Is the ground state in a magnetic field rotationally symmetric?

(a) A particle in the plane has H = −∇² − BL + B²r²/4 + v, with L its angular momentum, B = 2 and v = r/2 + 1/r². Let E(m) be its lowest energy with L = m. Without a field the ground state has m = 0. Prove or refute that it still has.
(b) As in (a), with B = 3.
(c) As in (a), with B = 6.

Bounds are rounded outwards (lower ones down, upper ones up). Differences and percentages come from the rounded numbers as printed.

(a) For ψ = rᵐe^(imθ)f(r) with m ≥ 0, f is a radial function in 2m + 2 dimensions with V = v + B²r²/4 − mB, and E(−m) = E(m) + 2mB.

For m = 3, V = r² + r/2 − 6 + 1/r². Take f = φ = r⁴ e^(−4r), so that f′/φ = 4/r − 4. Averaging over the normalized φ², ⟨rⁿ⁺¹⟩/⟨rⁿ⟩ = (n + 16)/8, so ⟨1/r²⟩ = 32/105, ⟨1/r⟩ = 8/15, ⟨r⟩ = 2 and ⟨r²⟩ = 17/4. Then
  kinetic = ⟨16 − 32/r + 16/r²⟩ = 16 − 256/15 + 512/105 = 80/21
  potential = ⟨r² + r/2 − 6 + 1/r²⟩ = 17/4 + 1 − 6 + 32/105 = −187/420
and E(3) ≤ 80/21 − 187/420 = 471/140 < 3.365.

For m = 0, V = r² + r/2 + 1/r². For real W(r), integrating ‖ψ′ + Wψ‖² by parts gives H = A†A + U, with A = d/dr + W and U = V + div W − W², where div W = W′ + W/r (it is enough to treat ψ that vanish near r = 0). As A†A ≥ 0, E(0) ≥ inf U, and a number lies under U if the difference can be written with no negative term. With W = ar, U = (1 − a²)r² + r/2 + 2a + 1/r², and inf U is largest near a = 0.781. For W = 17r/20,
  div W = 17/10 and W² = 289r²/400
  U = 111r²/400 + r/2 + 17/10 + 1/r²
  r²(U − 169/50) = 111r⁴/400 + r³/2 − 42r²/25 + 1 = (r − 6/5)²(111r²/400 + 125r/108 + 25/36) + 29r³/3375 + 7r²/1875 ≥ 0
so E(0) ≥ 169/50 = 3.38.

So the claim is false. Uncertified, the levels for m = 0 to 5 are 4.6511, 3.5525, 3.3234, 3.3001, 3.3360 and 3.3931. The proved E(0) − E(3) ≥ 3.38 − 3.365 = 0.015 is 1.1% of the numerical difference.

(b) For m = 4, V = 9r²/4 + r/2 − 12 + 1/r². Take f = φ = r⁶ e^(−6r), so that f′/φ = 6/r − 6. Averaging over the normalized φ², ⟨rⁿ⁺¹⟩/⟨rⁿ⟩ = (n + 22)/12, so ⟨1/r²⟩ = 12/35, ⟨1/r⟩ = 4/7, ⟨r⟩ = 11/6 and ⟨r²⟩ = 253/72. Then
  kinetic = ⟨36 − 72/r + 36/r²⟩ = 36 − 288/7 + 432/35 = 36/5
  potential = ⟨9r²/4 + r/2 − 12 + 1/r²⟩ = 253/32 + 11/12 − 12 + 12/35 = −9523/3360
and E(4) ≤ 36/5 − 9523/3360 = 14669/3360 < 4.37.

For m = 0, V = 9r²/4 + r/2 + 1/r². With W = ar, U = (9/4 − a²)r² + r/2 + 2a + 1/r², and inf U is largest near a = 1.12. For W = r,
  div W = 2 and W² = r²
  U = 5r²/4 + r/2 + 2 + 1/r²
  r²(U − 14/3) = 5r⁴/4 + r³/2 − 8r²/3 + 1 = (r − 9/10)²(5r²/4 + 2000r/729 + 100/81) + 19r³/2916 + 53r²/2160 ≥ 0
so E(0) ≥ 14/3 > 4.66.

So the claim is false. Uncertified, the levels for m = 0 to 5 are 6.537, 4.839, 4.408, 4.289, 4.265 and 4.278. The proved E(0) − E(4) ≥ 4.66 − 4.37 = 0.29 is 13% of the numerical difference.

(c) For m = 5, V = 9r² + r/2 − 30 + 1/r². Take f = φ = r⁴ e^(−7r), so that f′/φ = 4/r − 7. Averaging over the normalized φ², ⟨rⁿ⁺¹⟩/⟨rⁿ⟩ = (n + 20)/14, so ⟨1/r²⟩ = 98/171, ⟨1/r⟩ = 14/19, ⟨r⟩ = 10/7 and ⟨r²⟩ = 15/7. Then
  kinetic = ⟨49 − 56/r + 16/r²⟩ = 49 − 784/19 + 1568/171 = 2891/171
  potential = ⟨9r² + r/2 − 30 + 1/r²⟩ = 135/7 + 5/7 − 30 + 98/171 = −1612/171
and E(5) ≤ 2891/171 − 1612/171 = 1279/171 < 7.48.

For m = 0, V = 9r² + r/2 + 1/r². With W = ar, U = (9 − a²)r² + r/2 + 2a + 1/r², and inf U is largest near a = 2.17. For W = 2r,
  div W = 4 and W² = 4r²
  U = 5r² + r/2 + 4 + 1/r²
  r²(U − 26/3) = 5r⁴ + r³/2 − 14r²/3 + 1 = (r − 2/3)²(5r² + 43r/6 + 19/9) + (5/9)(r − 1/3)² ≥ 0
so E(0) ≥ 26/3 > 8.66.

So the claim is false. Uncertified, the levels for m = 0 to 5 are 12.382, 8.910, 7.914, 7.544, 7.375 and 7.291. The proved E(0) − E(5) ≥ 8.66 − 7.48 = 1.18 is 23% of the numerical difference.